Closed-form bounds for a C₂₂H₁₆ hydrocarbon with four hexagons in the Hubbard model

The molecule is C₂₂H₁₆, with the SMILES C=Cc1ccc2c(ccc3cc(-c4ccccc4)ccc32)c1. Its 22 carbons, numbered in that order, have one π orbital each, and the 25 bonds are 1–2–…–18, 19–20–21, 3–22, 6–21, 7–22, 10–21, 12–19 and 13–18. The Hamiltonian is H = −t Σ hᵢⱼ + U Σ nᵢ↑nᵢ↓, where hᵢⱼ = Σσ (c†ᵢσ cⱼσ + h.c.) hops along a bond. Here t = 1 and U = 6, so energies are in units of t.

We bracket E₀, the lowest energy of this finite lattice model with 22 π electrons, from the bond graph and its spectrum. Working figures are rounded, while bounds come from interval arithmetic.

Bounds are rounded outwards (lower ones down, upper ones up), and working figures to the nearest. Gaps and percentages come from the printed bounds.

The graph is bipartite, with the 11 atoms 1, 3, 5, 7, 9, 11, 13, 15, 17, 19 and 21 on one sublattice and 11 on the other, so by Lieb's theorem the ground state has spin 0. Its adjacency matrix A has no zero eigenvalues, and the eigenvalues are ±x, where y = x² solves y¹¹ − 25y¹⁰ + 265y⁹ − … − 100 = 0. So x = 2.47494, 2.22525, 1.97625, 1.64696, 1.45657, 1.29404, 1.08413, 1, 0.81172, 0.60193 and 0.55875. Dropping the repulsion gives E₀ ≥ −2Σx ≥ −30.262.

Langer and Mattis's bound splits H − 33 by spin, into two copies of Tσ + 1.5Σsᵢ(nᵢσ − ½), where Tσ is one spin's hopping and sᵢ = 2nᵢ,−σ − 1 = ±1 is conserved. With s the diagonal matrix of those signs, each is at least −½tr√(A² + 2.25 − 1.5(As + sA)). Changing sign on one sublattice reverses only the last term, so by concavity it can be dropped:
E₀ ≥ 33 − tr√(A² + 2.25) ≈ 33 − 2(2.8940 + 2.6836 + 2.4810 + 2.2277 + 2.0908 + 1.9810 + 1.8508 + 1.8028 + 1.7055 + 1.6163 + 1.6007) = −12.8684, and the certified bound is E₀ ≥ −12.869.

Counting closed walks avoids the eigenvalues. From tr A² = 50, Jensen's inequality gives E₀ ≥ 33 − 22√(25/11 + 2.25) ≥ −13.787. The graph has 25 bonds, 35 two-bond paths, 49 three-bond paths, seven three-armed stars and four 6-cycles, so tr A⁴ = 2×25 + 4×35 = 190 and tr A⁶ = 2×25 + 12×35 + 6×49 + 12×7 + 12×4 = 896. The Gauss rule with these moments of y = x² has nodes at the roots of 140y² − 851y + 725, 1.0247 and 5.0539, with weights 15.1855 and 6.8145. It can only overestimate √(y + 2.25), whose fourth derivative is negative, so E₀ ≥ −12.897, which recovers 97% of the 0.918 that Jensen lost.

For upper bounds, let the two spins fill the negative levels of −A with opposite staggered potentials ±Δ. At Δ = 2.6, with ω = √(x² + Δ²), each eigenvalue ±x contributes −x²/ω to the hopping energy and Δ/ω to the total staggered moment.

x | eigenvalues | ω | x²/ω | Δ/ω
2.47494 | 2 | 3.58961 | 1.70640 | 0.72431
2.22525 | 2 | 3.42224 | 1.44693 | 0.75974
1.97625 | 2 | 3.26582 | 1.19589 | 0.79612
1.64696 | 2 | 3.07774 | 0.88132 | 0.84478
1.45657 | 2 | 2.98020 | 0.71190 | 0.87242
1.29404 | 2 | 2.90423 | 0.57659 | 0.89525
1.08413 | 2 | 2.81697 | 0.41723 | 0.92298
1.00000 | 2 | 2.78568 | 0.35898 | 0.93334
0.81172 | 2 | 2.72376 | 0.24190 | 0.95456
0.60193 | 2 | 2.66877 | 0.13576 | 0.97423
0.55875 | 2 | 2.65936 | 0.11740 | 0.97768

The hopping energy is −15.58060, and the moment per atom is m = 0.877765. Each atom's double occupancy is (1 − mᵢ²)/4, and uneven moments only lower the total, so this spin-density wave's repulsion is at most 33(1 − m²) ≈ 7.57444, and E₀ ≤ −8.006. A self-consistent unrestricted determinant reaches −8.027, with |n↑ − n↓| = 0.94 (1), 0.89 (2, 4, 5, 8, 9, 11, 14, 15, 16, 17, 18, 19, 20, 22) and 0.84 (3, 6, 7, 10, 12, 13, 21) on the atoms in brackets.

A product of singlets puts the six-electron ground state on the hexagons {3, 4, 5, 6, 7, 22}, {10, 11, 12, 19, 20, 21} and {13, 14, 15, 16, 17, 18} (at most −2.6485 each) and the two-electron one on 1–2 and 8–9 (3 − √13 = −0.6056 each). The other five bonds average to zero, so E₀ ≤ −9.156.

With the product of singlets, −12.869 ≤ E₀ ≤ −9.156, a gap of 41% of that state's binding energy from separate atoms. The ground state is also a trial state at any other U′, with energy E₀ + (U′ − 6)D, where D = Σ⟨nᵢ↑nᵢ↓⟩. Langer and Mattis's bound is −20.014 at U′ = 2.5 and −5.762 at U′ = 16.5, so (−5.762 + 9.156)/10.5 ≤ D ≤ (−9.156 + 20.014)/3.5. The mean double occupancy D/22 therefore lies between 0.014 and 0.142.